Two-sided bounds on the three lowest P° levels of charges −2, −3, +4 with masses 4, 1, ∞

Particles 1, 2 and 3 have charges −2, −3, +4 and masses 4, 1, ∞, and move in continuous space. With ħ = 1,
H = p₁²/8 + p₂²/2 − 8/r₁ − 12/r₂ + 6/r₁₂,
where r₁ and r₂ are measured from particle 3.
The P° sector has L = 1 and odd parity. Its continuum starts at E∞ = −128, the 1s energy of the pair (1, 3). Enclose its lowest levels E₁ ≤ E₂ ≤ E₃, relative to the binding energies Bₖ = E∞ − Eₖ.

Bounds and the final ranges are rounded outwards (lower ends down, upper ends up). Gaps, shortfalls and percentages in the text come from the printed numbers, unless stated otherwise.

Dropping the repulsion. Removing the positive term 6/r₁₂ lowers every level and leaves the hydrogenic energies −128/n₁² − 72/n₂², of which those with both particles above 1s lie in the continuum. So E₁ ≥ −146.000 (1s2p), E₂ ≥ −136.000 (1s3p), E₃ ≥ −132.500 (1s4p) and E₄ ≥ −130.880 (1s5p). Particle 1's orbital is named first. The radial functions begin 1s ∝ exp(−32r₁), 2p ∝ r₂ exp(−6r₂), 3p ∝ r₂(1 − 2r₂) exp(−4r₂), 4p ∝ r₂(1 − 3r₂ + 1.8r₂²) exp(−3r₂) and 5p ∝ r₂(1 − 3.6r₂ + 3.456r₂² − 0.9216r₂³) exp(−2.4r₂).

Bazley's projection. Part of the repulsion can be put back: summed over the lowest j of these states, Cauchy–Schwarz gives 1/r₁₂ ≥ Σ |m⟩(D⁻¹)ₘₙ⟨n| with Dₘₙ = ⟨m|r₁₂|n⟩. For 1s2p, 1s3p, 1s4p and 1s5p,
D ≈ [0.420, −0.147, −0.0613, −0.0370; −0.147, 1.04, −0.313, −0.128; −0.0613, −0.313, 1.92, −0.531; −0.0370, −0.128, −0.531, 3.04],
6D⁻¹ ≈ [15.4, 2.54, 1.04, 0.475; 2.54, 6.59, 1.30, 0.536; 1.04, 1.30, 3.56, 0.690; 0.475, 0.536, 0.690, 2.12],
whose diagonal keeps 86%, 82%, 79% and 74% of their mean repulsions 18.0, 7.99, 4.50 and 2.88. Adding such a matrix, unrounded, to the j energies and diagonalizing gives the bounds below, for some of the j tried. States left out keep their energies, and are named in brackets where they set a bound.
j | up to | E₁ ≥ | E₂ ≥ | E₃ ≥ | E₄ ≥
1 | 1s2p | −136.000 (1s3p) | −132.500 (1s4p) | −131.701 | −130.880 (1s5p)
2 | 1s3p | −132.631 | −132.500 (1s4p) | −130.880 (1s5p) | −130.000 (1s6p)
3 | 1s4p | −132.631 | −130.880 (1s5p) | −130.027 | −130.000 (1s6p)
4 | 1s5p | −132.631 | −130.043 | −130.000 (1s6p) | −129.470 (1s7p)
5 | 1s6p | −132.630 | −130.043 | −129.470 (1s7p) | −129.144
6 | 1s7p | −132.630 | −130.043 | −129.144 | −129.125 (1s8p)
7 | 1s8p | −132.630 | −130.043 | −129.144 | −128.889 (1s9p)
8 | 1s9p | −132.629 | −130.043 | −129.144 | −128.730
14 | 1s15p | −132.629 | −130.043 | −129.144 | −128.730

Temple and Lehmann. Take the bound on E₄ as ρ = −128.73. No level lies between E₃ and ρ, so (H − E₃)(H + 128.73) ≥ 0. Any ψ with ⟨H⟩ < −128.73 and variance σ² then gives E₃ ≥ ⟨H⟩ − σ²/(−128.73 − ⟨H⟩). Temple's bound uses the third Rayleigh–Ritz function, and Lehmann's the function that maximizes the right-hand side, among
ψ = [w₂P(Ω) + w₁P(Ω − 2)] exp(−32r₁ − 2r₂) + [w₂P(Ω − 2) + w₁P(Ω − 3)] exp(−32r₁ − 8r₂) + [w₂P(Ω − 1) + w₁P(Ω − 2)] exp(−37r₁ − 37r₂),
where wⱼ = xⱼ + iyⱼ, and each P(n) is any polynomial of degree n in r₁, r₂, r₁₂ (absent for n < 0). For φ = w₂ exp(−32r₁ − 2r₂), with θᵢ the angle at particle i,
Hφ/φ ≈ −130 − 8/r₂ + 6/r₁₂,
[H, r₁₂]φ/φ ≈ −2.25/r₁₂ + 8 cos θ₁ + 2 cos θ₂ + w₁/(w₂r₁₂),
so a factor 1 + 4.8r₁₂ cancels φ's pole at r₁₂ = 0. The table gives the Ritz upper bound, that function's variance, the two lower bounds, and the gap from Lehmann to Ritz.
Ω | terms | Ritz | σ² | Temple | Lehmann | gap/B₃ | seconds
1 | 5 | −2.4 | 5520 | – | – | – | 0.01
2 | 17 | −128.8046 | 8.85 | −248 | −130.2 | 1.2 | 0.03
3 | 43 | −129.1000 | 1.27 | −132.6 | −129.32 | 0.20 | 0.09
4 | 89 | −129.1245 | 0.149 | −129.51 | −129.1311 | 0.0059 | 0.2
5 | 161 | −129.12632 | 0.0107 | −129.154 | −129.12675 | 3.8e-4 | 0.8
6 | 265 | −129.126413 | 5.06e-4 | −129.1277 | −129.126450 | 3.3e-5 | 3
Up to Ω = 1 the Ritz value exceeds −128.73, so no lower bound is given. Interval arithmetic certifies −129.126450 ≤ E₃ ≤ −129.126413, and the upper bound gives the scale B₃ ≈ 1.126.

A certificate of 10 terms:
ψ = (r₂ − 1.57r₂² + 0.499r₂³) w₂ exp(−32r₁ − 2r₂) + (0.426 + 2.24r₂ + 0.906r₁₂) w₂ exp(−32r₁ − 8r₂) + (−0.0487) w₁ exp(−32r₁ − 8r₂) + (0.205 + 85.8r₂r₁₂ + 10.5r₁r₁₂) w₂ exp(−37r₁ − 37r₂)
has ⟨H⟩ ≈ −129.109 and σ² ≈ 0.106. Subtracting 0.106/0.379 gives E₃ ≥ −129.39, which is 0.23 B₃ short of the upper bound. Refitting without each term in turn, with unrounded coefficients, multiplies the shortfall by 2.9, 3.2, 3.6, 2.2, 1.5, 1.5, 1.1, 1.1, 1.1, 1.0. With so few terms the bound is still weaker than Bazley's −129.144.

What mattered for E₃. With the space at Ω = 4 restricted in one way at a time, the unrounded bounds lie this far from the unrounded Ritz value at Ω = 6, in units of B₃:
restriction | terms | Ritz above | Lehmann below
full space | 89 | 0.0016 | 0.0042
without exp(−32r₁ − 8r₂) | 75 | 0.0047 | 0.10
without exp(−37r₁ − 37r₂) | 59 | 0.0020 | 0.015
no r₁₂ in P | 46 | 0.0022 | 0.16
even powers of r₁₂ in P | 59 | 0.0017 | 0.11
P linear in r₁₂ | 72 | 0.0016 | 0.011
P quadratic in r₁₂ | 84 | 0.0016 | 0.0044
only the factor w₂ | 65 | 0.0018 | 0.056
exact cusps for each factor and exponential | 51 | 0.0069 | 0.12

Level 2. The lower bound on E₃, rounded down, now serves as ρ = −129.127, with
ψ = [w₂P(Ω) + w₁P(Ω − 2)] exp(−32r₁ − 2.6r₂) + [w₂P(Ω − 2) + w₁P(Ω − 3)] exp(−32r₁ − 9.1r₂) + [w₂P(Ω − 1) + w₁P(Ω − 2)] exp(−37r₁ − 37r₂). Its first term has Hφ/φ ≈ −131.38 − 6.8/r₂ + 6/r₁₂.
Ω | terms | Ritz | σ² | Temple | Lehmann | gap/B₂ | seconds
1 | 5 | −129.6418 | 5.07 | −139.5 | −132.7 | 1.5 | 0.01
2 | 17 | −129.9801 | 1.63 | −131.9 | −130.47 | 0.24 | 0.05
3 | 43 | −130.0022 | 0.180 | −130.21 | −130.066 | 0.032 | 0.2
4 | 89 | −130.0032 | 0.00677 | −130.0110 | −130.0052 | 0.0010 | 0.4
5 | 161 | −130.003265 | 4.63e-4 | −130.00380 | −130.00348 | 1.1e-4 | 1
6 | 265 | −130.0032666 | 3.68e-5 | −130.003309 | −130.003288 | 1.1e-5 | 4
So −130.003288 ≤ E₂ ≤ −130.0032666, and the upper bound gives the scale B₂ ≈ 2.003.

A certificate of 9 terms:
ψ = (1 − 0.49r₂ − 0.29r₁r₂ + 0.29r₁r₁₂ − 0.5r₂³ − 0.0012r₁r₁₂²) w₂ exp(−32r₁ − 2.6r₂) + (−2.2r₂ + 2.4r₁₂) w₂ exp(−32r₁ − 9.1r₂) + (−0.12) w₁ exp(−32r₁ − 9.1r₂)
has ⟨H⟩ ≈ −129.998 and σ² ≈ 0.123. Subtracting 0.123/0.871 gives E₂ ≥ −130.14, which is 0.068 B₂ short of the upper bound. Refitted without each term in turn, the shortfall grows by factors of 4.5, 1.5, 1.0, 1.0, 19, 1.0, 1.3, 2.5, 1.2. With so few terms the bound is still weaker than Bazley's −130.043.

Lehmann's bound on E₂ at Ω = 4, with other proved values of ρ, each rounded down, and its shortfall from the upper bound −130.0032666:
level that ρ bounds, and how | ρ | E₂ ≥ | shortfall/B₂
E₃, Bazley, j = 4 | −130 | −130.53 | 0.26
E₃, Bazley, j = 14 | −129.144 | −130.0052 | 9.7e-4
E₃, as above | −129.127 | −130.0052 | 9.7e-4
Lehmann's method can also skip a level. Bazley gives E₄ ≥ −128.73, and if (H − E)(H + 128.73) is negative on a two-dimensional space, then two levels lie in between, so E₂ > E. At Ω = 4 that gives E₂ ≥ −130.0046, and cuts the shortfall from 9.7e-4 to 6.7e-4 B₂.

Level 1. The lower bound on E₂, rounded down, now serves as ρ = −130.01, with
ψ = [w₂P(Ω) + w₁P(Ω − 2)] exp(−32r₁ − 5.1r₂) + [w₂P(Ω − 1) + w₁P(Ω − 2)] exp(−37r₁ − 37r₂). Its first term has Hφ/φ ≈ −141.005 − 1.8/r₂ + 6/r₁₂.
Ω | terms | Ritz | σ² | Temple | Lehmann | gap/B₁ | seconds
0 | 1 | −130.309 | 49.8 | −297 | −297 | 37 | 0.01
1 | 5 | −132.180 | 12.6 | −138.0 | −134.3 | 0.47 | 0.01
2 | 16 | −132.458 | 5.27 | −134.7 | −132.76 | 0.067 | 0.04
3 | 38 | −132.503 | 1.10 | −132.95 | −132.549 | 0.010 | 0.1
4 | 75 | −132.5094 | 0.223 | −132.599 | −132.5153 | 0.0013 | 0.3
5 | 131 | −132.51010 | 0.0242 | −132.5198 | −132.51075 | 1.4e-4 | 0.9
6 | 210 | −132.510171 | 0.00297 | −132.5114 | −132.510239 | 1.5e-5 | 3
At Ω = 2, by the unrounded values, Lehmann gives up about 0.034 in ⟨H⟩ to cut σ² from 5.27 to 0.791. So −132.510239 ≤ E₁ ≤ −132.510171, and the upper bound gives the scale B₁ ≈ 4.510.

A certificate of 8 terms:
ψ = (1 + 2.4r₂ + 1.1r₁₂ − 7r₁r₂ + 7r₁r₁₂ − 0.73r₁₂² + 6r₂³) w₂ exp(−32r₁ − 5.1r₂) + (130r₂r₁₂) w₂ exp(−37r₁ − 37r₂)
has ⟨H⟩ ≈ −132.495 and σ² ≈ 0.493. Subtracting 0.493/2.485 gives E₁ ≥ −132.70, which is 0.042 B₁ short of the upper bound. Refitted without each term in turn, the shortfall grows by factors of 8.8, 2.9, 1.7, 1.4, 1.4, 1.4, 6.9, 1.2. With so few terms the bound is still weaker than Bazley's −132.629.

Where the slack in E₁ is. By quadrature, each range of the larger distance holds these shares of the Ritz function's probability and variance:
max(r₁, r₂) | probability at Ω = 4 | σ² at Ω = 2 | σ² at Ω = 4
below 0.02 | < 0.1% | 9.5% | 15.9%
0.02 to 0.1 | < 0.1% | 63.2% | 67.0%
0.1 to 0.8 | 52.8% | 23.5% | 13.9%
0.8 to 2 | 46.6% | 3.6% | 2.3%
above 2 | 0.6% | 0.2% | 0.9%

Bazley's slack. At j = 14, with an eigenvector of about 0.783 1s2p − 0.622 1s3p − 0.014 1s5p − 0.0096 1s6p + …, the bound E₁ ≥ −132.629 falls short of the best upper bound by 0.026 B₁. By the unrounded bounds, adding the single state 2s2p recovers 0.22% of the shortfall, 2p2s 3.8%, 2s3p 0.0027%, 2p3s 0.037%, 2p3d 3.8% and 3s2p 0.025%. These gains needn't add, and these states together recover 7.7%.

What follows. Far out, particle 2 feels −6/r, so B = 18/ν² defines an effective quantum number ν. The last 3 columns show how far each lower bound falls short of the best upper one, divided by that level's scale.
k | Bₖ | ν | no repulsion | Bazley | Lehmann
1 | 4.510171 to 4.510239 | 1.9977 to 1.9978 | 3.0 | 0.026 | 1.5e-5
2 | 2.0032666 to 2.0032880 | 2.9975 to 2.9976 | 3.0 | 0.020 | 1.1e-5
3 | 1.126413 to 1.126450 | 3.9974 to 3.9975 | 3.0 | 0.016 | 3.3e-5